Glauber dynamics of the Ising model with mixed couplings in a field on the honeycomb bilayer

Every site of the honeycomb bilayer (each site has 3 in-plane bonds and 1 interlayer bond) has a spin + or −. A configuration's weight has a factor 2 per in-plane bond with equal spins, 2/3 per interlayer bond with equal spins and 5 per +. At rate 1 each site is redrawn given the rest. Bound the generator's least nonzero decay rate Δ, for all large periodic systems whose sides are multiples of 6 cells.

All bounds and ranges are rounded outwards (lower limits down, upper ones up). The percentage width comes from the printed bounds.

Dobrushin's bound. A one-site difference between two coupled copies heals at rate 1. It spreads to a neighbour no faster than its influence, the total variation by which it changes that neighbour's law. So Δ ≥ 1 − Σ influence. Throughout, outside neighbours are treated as independent, even if shared or adjacent, which only adds cases. A site's law, as one neighbour (the partner) changes, with one row for each value of its odds:
other neighbours | odds +:− without the partner | P(+) if the partner is +, − | influence
in-plane bond:
in-plane ++, interlayer + | 40:3 | 80/83, 20/23 | 180/1909
in-plane ++, interlayer − | 30:1 | 60/61, 15/16 | 45/976
in-plane +−, interlayer + | 10:3 | 20/23, 5/8 | 45/184
in-plane +−, interlayer − | 15:2 | 15/16, 15/19 | 45/304
in-plane −−, interlayer + | 5:6 | 5/8, 5/17 | 45/136
in-plane −−, interlayer − | 15:8 | 15/19, 15/31 | 180/589
interlayer bond:
in-plane +++ | 40:1 | 80/83, 60/61 | 100/5063
in-plane ++− | 10:1 | 20/23, 15/16 | 25/368
in-plane +−− | 5:2 | 5/8, 15/19 | 25/152
in-plane −−− | 5:8 | 5/17, 15/31 | 100/527
Here 1 − (3·45/136 + 1·100/527) is about −0.18, so it fails.

Pairs. Minus the generator is a sum H of projectors hₓ = 1 − (conditional average over site x), which commute unless adjacent, so H² ≥ H + Σ{h,h′} over bonds. Also {h,h′} ≥ −c(h + h′), with c the two sites' maximal correlation given the rest. The largest distinct values:
bond | their odds without each other | joint weights | c²
in-plane | 5:6, 5:6 | [[25,15], [15,36]] | 675²/(40·51·40·51) = 2025/18496
interlayer | 5:8, 5:8 | [[25,60], [60,64]] | 2000²/(85·124·85·124) = 10000/277729
So the largest c on each bond equals the largest influence, and this gains nothing on Dobrushin.

The coefficient of h may depend on the other sites, which h leaves alone. An exact check shows {h,h′} + ah + a′h′ ≥ 0 with these a, listed by the site's odds without its partner, for partner +, −:
in-plane bond: 40:3 → 0.259, −0.013; 30:1 → 0.239, −0.048; 10:3 → 0.376, 0.091; 15:2 → 0.312, 0.017; 15:8 → 0.405, 0.18; 5:6 → 0.515, 0.242
interlayer bond: 40:1 → 0.019, 0.078; 10:1 → 0.057, 0.222; 5:2 → 0.1, 0.358; 5:8 → 0.071, 0.258
Over its bonds, a site's a add up, for example, to 3·0.259 + 0.019 = 0.796 amid in-plane +++, interlayer +; −0.013 + 2·0.376 + 0.057 = 0.796 amid in-plane ++−, interlayer +; −0.048 + 2·0.312 + 0.222 = 0.798 amid in-plane ++−, interlayer −; 2·0.091 + 0.515 + 0.1 = 0.797 amid in-plane +−−, interlayer +; 2·0.017 + 0.405 + 0.358 = 0.797 amid in-plane +−−, interlayer −; 3·0.242 + 0.071 = 0.797 amid in-plane −−−, interlayer +; 3·0.18 + 0.258 = 0.798 amid in-plane −−−, interlayer −. The largest possible sum is 0.798, so Δ ≥ 0.202.

Clusters. A semidefinite program shares the products in H² among the bonds and the connected sets of k sites, so that each set's Σb{h,h′} + Σah is ≥ 0 for every boundary. Then Δ ≥ 1 − Σa, summed over the sets that contain a site.
k | shapes | boundary cases | Δ ≥ (each a constant) | Δ ≥ (each a depends on the neighbours) | unknowns in the latter | seconds
2 | 2 | 31 | fails (≈ −0.18) | 0.205 | 20 | 0.05
3 | 2 | 187 | fails (≈ −0.11) | 0.342 | 81 | 0.6
4 | 6 | 1097 | 0.0206 | 0.501 | 207 | 23
Without the positive products of non-neighbours, k = 4 gives 0.275.

Upper bound. Δ ≤ ⟨H²⟩/⟨H⟩ for any test function. Take Σεₓuₓ, with u = 1, −1 on +, − and ε changing sign across interlayer bonds only. With dₓ = hₓuₓ, the ratio is 1 + 2Σ_bonds Re(ε*ε′)⟨dd′⟩/Σ_sites |ε|²⟨d²⟩. Each average lies between its extremes over all boundary conditions of a surrounding patch:
patch | ⟨d²⟩ | ⟨dd′⟩ in-plane | ⟨dd′⟩ interlayer | Δ ≤
8 sites (0.03 s) | 0.146 to 0.582 | −0.109 to −0.008 | 0.0043 to 0.0373 | 0.952
10 sites (0.04 s) | 0.147 to 0.491 | −0.108 to −0.011 | 0.0044 to 0.0304 | 0.924
14 sites (0.06 s) | 0.149 to 0.302 | −0.0856 to −0.0153 | 0.0045 to 0.0202 | 0.834
20 sites (2 s) | 0.172 to 0.299 | −0.032 to −0.0156 | 0.0047 to 0.0101 | 0.828
Per cell, the last is 1 + (−12·0.0156 − 4·0.0047)/(4·0.299). So 0.501 ≤ Δ ≤ 0.828, a width of 39% of the upper bound.